Quantum Max Cut on a graph with 10 vertices and 18 edges

On 10 qubits, hᵢⱼ = (1 − SWAPᵢⱼ)/2 projects on a singlet. Bound the top eigenvalue λ of Σ hᵢⱼ over the 18 edges 1–2, 1–6, 1–7, 2–3, 2–5, 3–4, 3–6, 3–8, 4–5, 4–10, 5–6, 5–8, 6–7, 6–9, 7–8, 8–9, 8–10, 9–10.

Bounds are rounded outwards (lower ones down, upper ones up). Percentages come from the printed bounds, and the share of λ that the matching achieves is rounded down.

Any state's score bounds λ from below. A maximum cut, {1,3,5,7,9,10} | {2,4,6,8}, misses 1–7, 9–10, and scores 16/2 as a product state. Singlets on the matching 1–7, 2–5, 3–8, 4–10, 6–9 leave 1/4 on the other edges, and score 5 + 13/4 = 8.25.

From above, a star of d edges has Σh ≤ (d+1)/2, so the positive parts of 2⟨h⟩ − 1 form a fractional matching. Its dual, yᵢ + yⱼ ≥ 1 with y = 1/2 on every vertex, gives λ ≤ (18 + 5)/2 = 11.5.

Squares of Hermitian operators are nonnegative, and expand by h² = h and {hᵢⱼ, hᵢₖ} = (hᵢⱼ + hᵢₖ − hⱼₖ)/2. Images are under the 4 symmetries generated by (1 10)(2 4)(6 8)(7 9) and (3 5).
  (2 − (h₁,₂ + h₂,₃ + h₂,₅))² = 4 − 2(h₁,₂ + h₂,₃ + h₂,₅) − 0.5(h₁,₃ + h₁,₅ + h₃,₅), weight 3, 2 images
  (2 − (h₃,₆ + h₅,₆ + h₆,₉))² = 4 − 2(h₃,₆ + h₅,₆ + h₆,₉) − 0.5(h₃,₅ + h₃,₉ + h₅,₉), weight 3, 2 images
  (3 − 2(h₁,₆ + h₁,₇ + h₆,₇))² = 9 − 6(h₁,₆ + h₁,₇ + h₆,₇), weight 1, 2 images
The weighted sum is ≥ 0, with constant 2×3×4 + 2×3×4 + 2×9 = 66. Dropping non-edges, each coefficient of −h should reach 6:
  1–2, 4–10: 3×2 = 6
  1–6, 8–10: 6
  1–7, 9–10: 6
  2–3, 2–5, 3–4, 4–5: 3×2 = 6
  3–6, 3–8, 5–6, 5–8: 3×2 = 6
  6–7, 8–9: 6
  6–9, 7–8: 3×2 = 6
So λ ≤ 66/6 = 11.

Diagonalization certifies 9.88787 ≤ λ ≤ 9.88788. Measured from the lower end, the stars are 16% off and these squares 11%. At level k of a hierarchy, a semidefinite program finds the best sum of squares of degree-k polynomials in Paulis or swaps:
  Pauli level 1 (21 moments): λ ≤ 15.0667, 52% off
  swap level 1 (251 moments): λ ≤ 10.1919, 3.1% off
  Pauli level 2 (251 moments, 0.2 s): λ ≤ 10.0363, 1.5% off
  swap level 1 plus products of two edges (937 moments, 2 s): λ ≤ 9.88788, <0.001% off

Uncertified ⟨h⟩ at swap level 1 (in brackets, the top eigenstate), for one edge of each symmetry class: 0.66 (0.62) on 1–2, 0.48 (0.33) on 1–6, 0.50 (0.55) on 1–7, 0.63 (0.62) on 2–3, 0.56 (0.58) on 3–6, 0.45 (0.53) on 6–7, 0.63 (0.53) on 6–9.

Total spin 5 scores 0. For each lower total spin S, the top eigenvalue, and its bound from swap level 1 with ⟨hS²⟩ = S(S+1)⟨h⟩ imposed:
  S = 4, irrep [9,1], dimension 10 − 1 = 9: x/2 ≈ 3.781, where x² − 11x + 26 = 0; bound 3.781
  S = 3, irrep [8,2], dimension 45 − 10 = 35: 6.629; bound 6.706
  S = 2, irrep [7,3], dimension 120 − 45 = 75: 8.574; bound 8.748
  S = 1, irrep [6,4], dimension 210 − 120 = 90: 9.880; bound 9.977
  S = 0, irrep [5,5], dimension 252 − 210 = 42: 9.888; bound 10.097
Only S = 0 and 1 have bounds reaching λ.

By the printed squares alone, the matching achieves 8.25/11 ≥ 75.0% of λ.